A renormalized lower bound for the spin-½ Ising J₁–J₂ chain with a field along z, a field along x and a Dzyaloshinskii–Moriya term

Each site n ∈ ℤ has a spin Sₙ of length ½ (ħ = 1), and

H = Σₙ [SˣₙSˣₙ₊₁ + 0.5 (SˣₙSˣₙ₊₂ + SᶻₙSˣₙ₊₁ − SˣₙSᶻₙ₊₁) − Sᶻₙ − 0.5 Sˣₙ].

Bound the ground-state energy per site, e, by consistent marginals that a matrix-product tensor compresses.

Bounds are rounded outwards (lower ones down, upper ones up). Gaps come from the printed numbers.

Take the matrix-product state with A(↑) = [[9, 0], [0, 2]] and A(↓) = [[1, 3], [−3, 1]]. On the entries 11, 12, 22 of a symmetric M, its transfer map M → ΣAMAᵀ is [[82, 6, 9], [−3, 10, 3], [9, −6, 5]], with leading eigenvalue 82.85. Contracting with the left and right fixed points [[0.894, 0.032], [0.032, 0.106]] and [[0.894, −0.032], [−0.032, 0.106]] (shown rounded) gives ⟨SˣₙSˣₙ₊₁⟩ = −0.0420, ⟨SˣₙSˣₙ₊₂⟩ = 0.0010, ⟨Sᶻₙ⟩ = 0.4668, ⟨Sˣₙ⟩ = 0.0848 and ⟨SᶻₙSˣₙ₊₁ − SˣₙSᶻₙ₊₁⟩ = 0.0000, so e ≤ −0.5507. Bond dimension χ = 16 gives e ≤ −0.552886. The best product state found has −0.524900, which puts the correlation energy at about 0.027986. Gaps to −0.552886, in brackets below, are fractions of that.

Minimizing the energy over density matrices of a window whose left and right marginals agree gives e ≥ −0.571 on 3 sites (65%), −0.5549 on 4 (7.2%), −0.5543 on 5 (5.1%), −0.55350 on 6 (2.2%) and −0.55301 on 7 (0.44%), the last in 3 s.

Beyond six sites, keep only ω = (1⊗W⊗1)ρ(1⊗W⊗1)ᵀ, of side 4χ², where W sends the inner spins to the product of their matrices: ↑↑ → [[81, 0], [0, 4]], ↑↓ → [[9, 27], [−6, 2]], ↓↑ → [[9, 6], [−27, 2]], ↓↓ → [[−8, 6], [−6, −8]], and so on. If R and L multiply in one more spin's matrix on the right and on the left, the next length's ω′ ⪰ 0 has tr_right ω′ = (1⊗R)ω(1⊗R)ᵀ and tr_left ω′ = (L⊗1)ω(L⊗1)ᵀ. The true state meets all these conditions whatever the tensor, so each entry below is a lower bound on e. A column ends when it stalls, closes the gap or grows costly.

sites | side of ρ | the tensor above | a χ = 3 tensor with energy −0.552849 | a χ = 4 tensor with energy −0.552885
8 | 256 | −0.55303 (0.51%), 0.2 s | −0.552948 (0.22%), 0.6 s | −0.552940 (0.19%), 3 s
12 | 4096 | −0.55302 (0.48%), 0.3 s | −0.552890 (0.014%), 1 s | −0.552889 (0.011%), 13 s
16 | 65536 | not run | −0.552889 (0.011%), 2 s | −0.552888 (0.0071%), 29 s

Compression leaves a gap of 0.000002 at best in this table, 62 times smaller than the 0.000124 of seven full sites. A random χ = 2 tensor gives −0.55311 (0.80%) on 12 sites. Altogether −0.552888 ≤ e ≤ −0.552886. The lower bound comes from the table's entry for 16 sites and χ = 4, and the upper from the state with χ = 16, by separate certificates that are not printed.

uncertified mean | optimum on 16 sites, χ = 4 | a trial state of large χ
SˣₙSˣₙ₊₁ | −0.0338 | −0.0338
SˣₙSˣₙ₊₂ | −0.0096 | −0.0095
Sᶻₙ | 0.4691 | 0.4691
Sˣₙ | 0.0896 | 0.0896
SᶻₙSˣₙ₊₁ − SˣₙSᶻₙ₊₁ | −0.0009 | −0.0009